6 to 47 fermions held together by a Gaussian well

N identical fermions move in the three-dimensional continuum at zero total momentum, with H = Σpᵢ²/2m + Σv(rᵢⱼ) over all pairs and v(r) = −4 exp(−r²). Units are ħ = m = 1. They have three spin states. Bound the bottom E of the spectrum when these hold 3 + 2 + 1, 3 + 2 + 2, 9 + 9 + 6 or 20 + 16 + 11 particles.

Bounds are rounded outwards (lower ones down, upper ones up), with each boson energy in the summary rounded up. Gaps come from the printed numbers.

Pairs. At zero total momentum H is the sum over pairs of ap² + v with a = 2/N (Hall–Post), so an even pair is above that operator's lowest even level, and an odd pair above its lowest odd one (0 if there is none). Even pairs outnumber odd ones by at most Σ(column − row) over the Young diagram whose columns are the spin populations.
Stars. H is also half the sum, over each choice of a central particle, of the others moving independently around it in ap² + v with a = 1/(N − 1) (Lévy-Leblond). They must fill its levels by Pauli's rule. Let Fₙ be the sum of the lowest n states; labels such as 1p count the levels within a partial wave. A spin state with n particles then contributes [(N − n)Fₙ + nFₙ₋₁]/2.
Upper bounds come from determinants of oscillator orbitals, the lowest being exp(−r²/2s), filled in the order x, y, z, xx, xy, xz, yy, …. With Q quanta, their internal kinetic energy is (Q + (3/2)(N − 1))/2s, and their potential energy is a sum of Talmi integrals Iₖ, the means of v in the densities r²ᵏ exp(−r²/2s). As v is concave in r², any tangent α + λr² lies above it, and that solvable problem bounds E from the same side (envelope theory).

N = 3 + 2 + 1. At a = 1/3 the even and odd levels are at least −1.208 and 0. The diagram gives 0, so on average at least 7.5 of the 15 pairs are odd, and E ≥ 7.5 × (−1.208) + 7.5 × 0 ≥ −9.06. At a = 1/5 the lowest states are at or above −1.713 (1s) and −0.514 (1p ×3), so E ≥ 1.5 F₃ + 3.5 F₂ + 3.5 F₁ = 1.5 × (−2.741) + 3.5 × (−2.227) + 3.5 × (−1.713) ≥ −17.91. The determinant has Q = 3 and ⟨H⟩ = 5.25/s + 7I₀ + 7I₁ + I₂. At s = 0.313, I₀, I₁, … ≈ −1.929209, −1.186475, −0.7296895, so ⟨H⟩ ≈ 16.773 − 22.539 and E ≤ −5.76. The tangent at r = 1 has α ≈ −2.9430 and λ ≈ 1.4715, so E ≤ 15α + 10.5√(12λ) ≤ −0.02.

N = 3 + 2 + 2. At a = 2/7 the even and odd levels are at least −1.365 and −0.124. The diagram gives 1, so at least 10 of the 21 pairs are odd, and E ≥ 11 × (−1.365) + 10 × (−0.124) ≥ −16.26. At a = 1/6 the lowest states are at or above −1.879 (1s) and −0.727 (1p ×3), so E ≥ 2 F₃ + 6.5 F₂ + 2 F₁ = 2 × (−3.333) + 6.5 × (−2.606) + 2 × (−1.879) ≥ −27.37. The determinant has Q = 4 and ⟨H⟩ = 6.5/s + (39/4)I₀ + (17/2)I₁ + (11/4)I₂. At s = 0.273, I₀, I₁, … ≈ −2.081, −1.346, −0.8706, so ⟨H⟩ ≈ 23.81 − 34.12 and E ≤ −10.31. The tangent at r = 0.956 has α ≈ −3.070 and λ ≈ 1.604, so E ≤ 21α + 13√(14λ) ≤ −2.86.

N = 9 + 9 + 6. At a = 1/12 the even and odd levels are at least −2.430 and −1.503. The diagram gives −66, so at least 171 of the 276 pairs are odd, and E ≥ 105 × (−2.430) + 171 × (−1.503) ≥ −512.2. At a = 1/23 the lowest states are at or above −2.833 (1s), −2.114 (1p ×3), −1.516 (2s) and −1.448 (1d ×5), so E ≥ 15 F₉ + 9 F₈ + 9 F₆ + 3 F₅ = 15 × (−16.483) + 9 × (−15.035) + 9 × (−12.139) + 3 × (−10.691) ≥ −523.9. The determinant has Q = 33 and ⟨H⟩ = 33.75/s + (251/4)I₀ + (1035/8)I₁ + (39/8)I₂ + (473/8)I₃ + (159/8)I₄. At s = 0.111, I₀, I₁, … ≈ −2.961, −2.423, −1.983, −1.623, −1.328, so ⟨H⟩ ≈ 304.1 − 631.3 and E ≤ −327.2. The tangent at r = 0.748 has α ≈ −3.565 and λ ≈ 2.286, so E ≤ 276α + 67.5√(48λ) ≤ −276.8.

N = 20 + 16 + 11. At a = 2/47 the even and odd levels are at least −2.844 and −2.132. The diagram gives −327, so at least 704 of the 1081 pairs are odd, and E ≥ 377 × (−2.844) + 704 × (−2.132) ≥ −2574. At a = 1/46 the lowest states are at or above −3.157 (1s), −2.624 (1p ×3), −2.149 (2s), −2.115 (1d ×5), −1.690 (2p ×3) and −1.633 (1f ×7), so E ≥ 13.5 F₂₀ + 10 F₁₉ + 15.5 F₁₆ + 8 F₁₅ + 18 F₁₁ + 5.5 F₁₀ = 13.5 × (−40.254) + 10 × (−38.621) + 15.5 × (−33.722) + 8 × (−32.089) + 18 × (−25.443) + 5.5 × (−23.753) ≥ −2298. The determinant has Q = 96 and ⟨H⟩ = 82.5/s + ⟨V⟩. At s = 0.0738, ⟨H⟩ ≈ 1118 − 2712 and E ≤ −1594. The tangent at r = 0.684 has α ≈ −3.678 and λ ≈ 2.505, so E ≤ 1081α + 165√(94λ) ≤ −1443.

Summary. The first bound puts every pair in the even level. The gap is between the best lower bound and the upper one, relative to the size of the lower bound.
N | no Pauli rule | parity | stars | upper bound | gap
3 + 2 + 1 | −18.12 | −9.06 | −17.91 | −5.76 | 36% (parity)
3 + 2 + 2 | −28.67 | −16.26 | −27.37 | −10.31 | 37% (parity)
9 + 9 + 6 | −670.7 | −512.2 | −523.9 | −327.2 | 36% (parity)
20 + 16 + 11 | −3075 | −2574 | −2298 | −1594 | 31% (stars)
Subtracting the energy of a Gaussian state of as many bosons proves that antisymmetry costs at least −9.06 + 17.70 = 8.64 for N = 6, −16.26 + 28.21 = 11.95 for N = 7, −512.2 + 669.6 = 157.4 for N = 24 and −2298 + 3073 = 775 for N = 47.